Delsarte–Yudin bounds for 57 particles on the sphere S² with the flat-topped repulsion exp(−r⁸)

N = 57 classical particles lie on the unit sphere in ℝ³, and r is the chord between two. The energy E sums exp(−r⁸) over all 1596 pairs, and E₀ is its minimum. Particles may coincide.

Bounds are rounded outwards (lower ones down, upper ones up). Gaps and the slack on the trial come from the printed bounds, and shares of the slack are rounded so that they add up.

Write exp(−r⁸) as f(t), with t = x·y = 1 − r²/2. The zonal polynomials of S² are P₁ = t, P₂ = (3t² − 1)/2, P₃ = (5t³ − 3t)/2, P₄ = (35t⁴ − 30t² + 3)/8, P₅ = (63t⁵ − 70t³ + 15t)/8, … By the addition theorem, each structure factor S_k = 1 + (2/57) Σ_pairs P_k(t) is a sum of squares. For h = Σ c_k P_k,
E = 1624.5 c₀ − 28.5 h(1) + Σ_pairs (f − h) + 28.5 Σ_(k≥1) c_k S_k,
so E₀ ≥ 1624.5 c₀ − 28.5 h(1) if h ≤ f and c₁, c₂, … ≥ 0. Numerically f = 0.227 + 0.514 P₁ + 0.446 P₂ + 0.128 P₃ − 0.159 P₄ − 0.221 P₅ − 0.0867 P₆ + … The negative P₄ term rules out h = f.

Linear programs find h, and interval arithmetic proves h ≤ f. The dual optimum (uncertified) gives a particle w partners at each contact point t, and its first negative S_k shows the least degree worth trying next. Up to degree 1 nothing beats h = 0 noticeably.
degree | t (w) with w ≥ 0.01 | f(t) | lower bound | next S_k ≤ −0.002 (k ≤ 30) | seconds
2 | −1 (14), 0.309 (42) | <10⁻¹², 0.026 | 31 | S₃ = −29 | 0.05
3 | −0.682 (21.9), 0.304 (29), 1 (5.1) | <10⁻¹², 0.023, 1 | 165.6 | S₄ = −1.2 | 0.04
4 | −0.69 (21.5), 0.29 (29.2), 1 (5.3) | <10⁻¹², 0.017, 1 | 166.2 | S₇ = −4.5 | 0.05
7 | −0.74 (16.4), −0.418 (6.4), 0.305 (27.9), 1 (5.3) | <10⁻¹², <10⁻¹², 0.024, 1 | 170.4 | S₁₇ = −2.5 | 0.03
17 | −0.755 (14.1), −0.578 (3.7), −0.402 (5.1), 0.306 (27.8), 1 (5.3) | <10⁻¹², <10⁻¹², <10⁻¹², 0.024, 1 | 170.7 | S₂₇ = −1.0 | 0.05
27 | −0.758 (14), −0.532 (4.8), −0.403 (4.1), 0.306 (27.8), 1 (5.3) | <10⁻¹², <10⁻¹², <10⁻¹², 0.024, 1 | 170.7 | – | 0.07

The best of 300 descents puts the particles on 9 sites, to within r = 0.02: 3 sites holding 7 and 6 sites holding 6. Between sites t runs from −0.767 to 0.351. Its S_k start 0.026, 0.12, 0.34, 1.3, 21, 7.2. Its verified energy gives 170.7 ≤ E₀ ≤ 181.4. Random positions average 361.7, so the correlation energy (the amount that the upper bound saves) is 180.3. Relative to the correlation energy, the gap is 83% at degree 2, 8.8% at 3, 8.4% at 4, 6.1% at 7, 5.9% at 17 and 5.9% at 27.

A short certificate is exactly
h = 0.1221 + 0.326 P₁ + 0.311 P₂ + 0.2 P₃ + 0.04 P₇,
with h ≤ f proved on 14 subintervals. It has h(1) = 0.9991 against f(1) = 1, so E₀ ≥ 169.8. Its slack on the trial is 11.6. From unrounded values, the S_k supply 36.7% of that, including S₁ (2.1%), S₂ (9.3%), S₃ (16.9%) and S₇ (8.4%). The table shares out the rest, assigning the trial's pairs to the nearest local minimum of f − h.
t | P₁, P₂, P₃, P₇ | f | h | pairs | share of slack
−0.742 | −0.742, 0.326, 0.092, 0.002 | <10⁻¹² | −4×10⁻⁵ | 487 | 2.2%
−0.421 | −0.421, −0.234, 0.445, −0.038 | <10⁻¹² | −0.0005 | 144 | 9.6%
0.305 | 0.305, −0.36, −0.387, −0.216 | 0.0239 | 0.0235 | 812 | 50.3%
1 | 1, 1, 1, 1 | 1.0000 | 0.9991 | 153 | 1.2%

The same h gives E₀ ≥ 0.06105N² − 0.49955N for every N.
N | lower | trial's sites × occupancy | upper
55 | 157.2 | 3×7 + 4×6 + 2×5 | 169.3
56 | 163.4 | 2×7 + 7×6 | 174.6
57 | 169.8 | 3×7 + 6×6 | 181.4
58 | 176.3 | 2×8 + 6×7 | 188.9
59 | 183.0 | 5×7 + 4×6 | 195.2

Must particles come close? If all pairs have r ≥ r₀, h ≤ f is only needed there, and degree 30 gives E ≥ 171.5 for r₀ = 0.05, E ≥ 181.1 for r₀ = 0.1 and E ≥ 227.0 for r₀ = 0.2. The last exceeds the upper bound, so every ground state has a pair with r < 0.2.